The head of the 3 ← 0 band of ²³Na⁷⁵As

For the ³Σ⁻ state of ²³Na⁷⁵As, with electron spin ignored, let ρ = r/(2.746 Å) > 0 be the scaled bond length and z = 1 − 1/ρ. At rotational quantum number J, in cm⁻¹,

H_J = 0.1271(−d²/dρ² + J(J + 1)/ρ²) + V, V = 104000z² − 101000z³ − 87000z⁴ − 113000z⁵ + 2700000z⁶.

The constant B = 0.1271 belongs to the reduced mass 17.592 u. V was fitted to CCSD(T)/def2-TZVPP energies from 2.42 to 3.24 Å (rms error 0.9 cm⁻¹ about its unrounded minimum) and made to keep a single well outside that range; the rounded numbers define H_J.

Its eigenvalues are E(v, J), v = 0, 1, …. The R branch has lines R(J) = E(3, J + 1) − E(0, J). Find a J at which they stop rising and turn back, and prove it. All claims are about this model, not about experiment.

Bounds, including derived ones, are rounded outwards (lower ones down, upper ones up). Widths come from the rounded bounds, not all of which are printed.

An uncertified grid solution has rotational constants B₀ = 0.126683 and B₃ = 0.124169. With m = J + 1 the lines are then near 676.53 + 0.250852m − 0.002514m², highest at J ≈ 48.9. The centrifugal term −4Dm³, with D = 0.1271²/104000 = 1.55×10⁻⁷, moves this to 48.0, and the grid's own lines peak at J = 48. A proof needs opposite signs for

R(48) − R(47) = E(3, 49) − E(3, 48) − E(0, 48) + E(0, 47),
R(49) − R(48) = E(3, 50) − E(3, 49) − E(0, 49) + E(0, 48).

Upper bounds alone decide neither. Sharp lower bounds up to v = 3 need a rough one on v = 4. Sturm's theorem gives V ≥ 83200(z − 0.0017)² − 2 on z < 1. This Kratzer potential has the exact levels 83200·0.9983²·(1 − g/n²) − 2, with g = 83200/0.1271 = 654602.675 and n = v + ½ + √(g + (J + ½)²). Hence E(4, 47) ≥ 1192.8 (n = 814.968337), E(4, 48) ≥ 1204.7 (n = 815.027560), E(4, 49) ≥ 1216.8 (n = 815.088012) and E(4, 50) ≥ 1229.1 (n = 815.149693).

At J = 49, the 4 functions ρ^(892.6 + k) exp(−883ρ), k = 0, 1, 2, 3, have Ritz values θ = 424.1324, 649.8464, 873.3853, 1094.8128, rounded up. The residuals (H − θᵢ)φᵢ of the Ritz vectors have the Gram matrix

G ≈ [1.38584, −7.65896, 0.463592, 0.607430; −7.65896, 43.2217, −11.9592, 3.73865; 0.463592, −11.9592, 110.373, −31.9770; 0.607430, 3.73865, −31.9770, 213.894].

The distances to 1216.8 are d = 792.668, 566.954, 343.415, 121.987. Lehmann's lower bounds are the eigenvalues of the matrix form of Temple's formula,

θᵢδᵢⱼ − Gᵢⱼ/√(dᵢdⱼ) ≈ [424.1306, 0.0114, −0.0009, −0.0020; 0.0114, 649.7701, 0.0271, −0.0142; −0.0009, 0.0271, 873.0638, 0.1562; −0.0020, −0.0142, 0.1562, 1093.0594],

namely E(0, 49) ≥ 424.1305, E(1, 49) ≥ 649.7700, E(2, 49) ≥ 873.0637 and E(3, 49) ≥ 1093.0594.

The table's first two rows take their upper bounds from ρ^892.6 to ρ^895.6, times exp(−883ρ), and each later row adds one power at either end. Widths of enclosures are relative to 2B = 0.2542, the spacing of lines near the band's origin. Bounds that are not printed are kept to 7 decimals. Lehmann's times leave out optimizing the Kratzer potential and the exponents.

lower bounds | width of E(0, 49) | width of E(3, 49) | R(48) − R(47) | R(49) − R(48) | time
Kratzer | 5940% | 31000% | [−94, 94] | [−94, 94] | 200 ms
Lehmann, 4 functions | 0.75% | 690% | [−1.8, 1.8] | [−1.8, 1.8] | 20 ms
Lehmann, 6 functions | 0.0017% | 670% | [−1.8, 1.8] | [−1.8, 1.8] | 30 ms
Lehmann, 8 functions | 3.9×10⁻⁵% | 0.94% | [−0.0001, 0.0048] | [−0.0053, −0.0005] | 30 ms
Lehmann, 10 functions | 3.9×10⁻⁵% | 0.026% | [0.00225, 0.00239] | [−0.00299, −0.00283] | 40 ms
Lehmann, 12 functions | 3.9×10⁻⁵% | 0.00047% | [0.0023211, 0.0023236] | [−0.0029076, −0.0029050] | 50 ms

Both signs are first decided with 10 functions. The last row gives

J | E(0, J) | E(3, J + 1) | R(J)
47 | [399.6962130, 399.6962131] | [1082.3999845, 1082.3999856] | [682.7037714, 682.7037726]
48 | [411.7890135, 411.7890136] | [1094.4951073, 1094.4951085] | [682.7060937, 682.7060950]
49 | [424.1307901, 424.1307902] | [1106.8339776, 1106.8339788] | [682.7031874, 682.7031887]

So the R branch of ²³Na⁷⁵As turns back at J = 48, about 6.18 cm⁻¹ above the band's origin. The rigid estimate 48.9 is 1 line too late, and the corrected one, 48.0, names the right line.

Gaps and ratios use the printed bounds unless stated. Intermediate decimals and uncertified values are each rounded from full precision.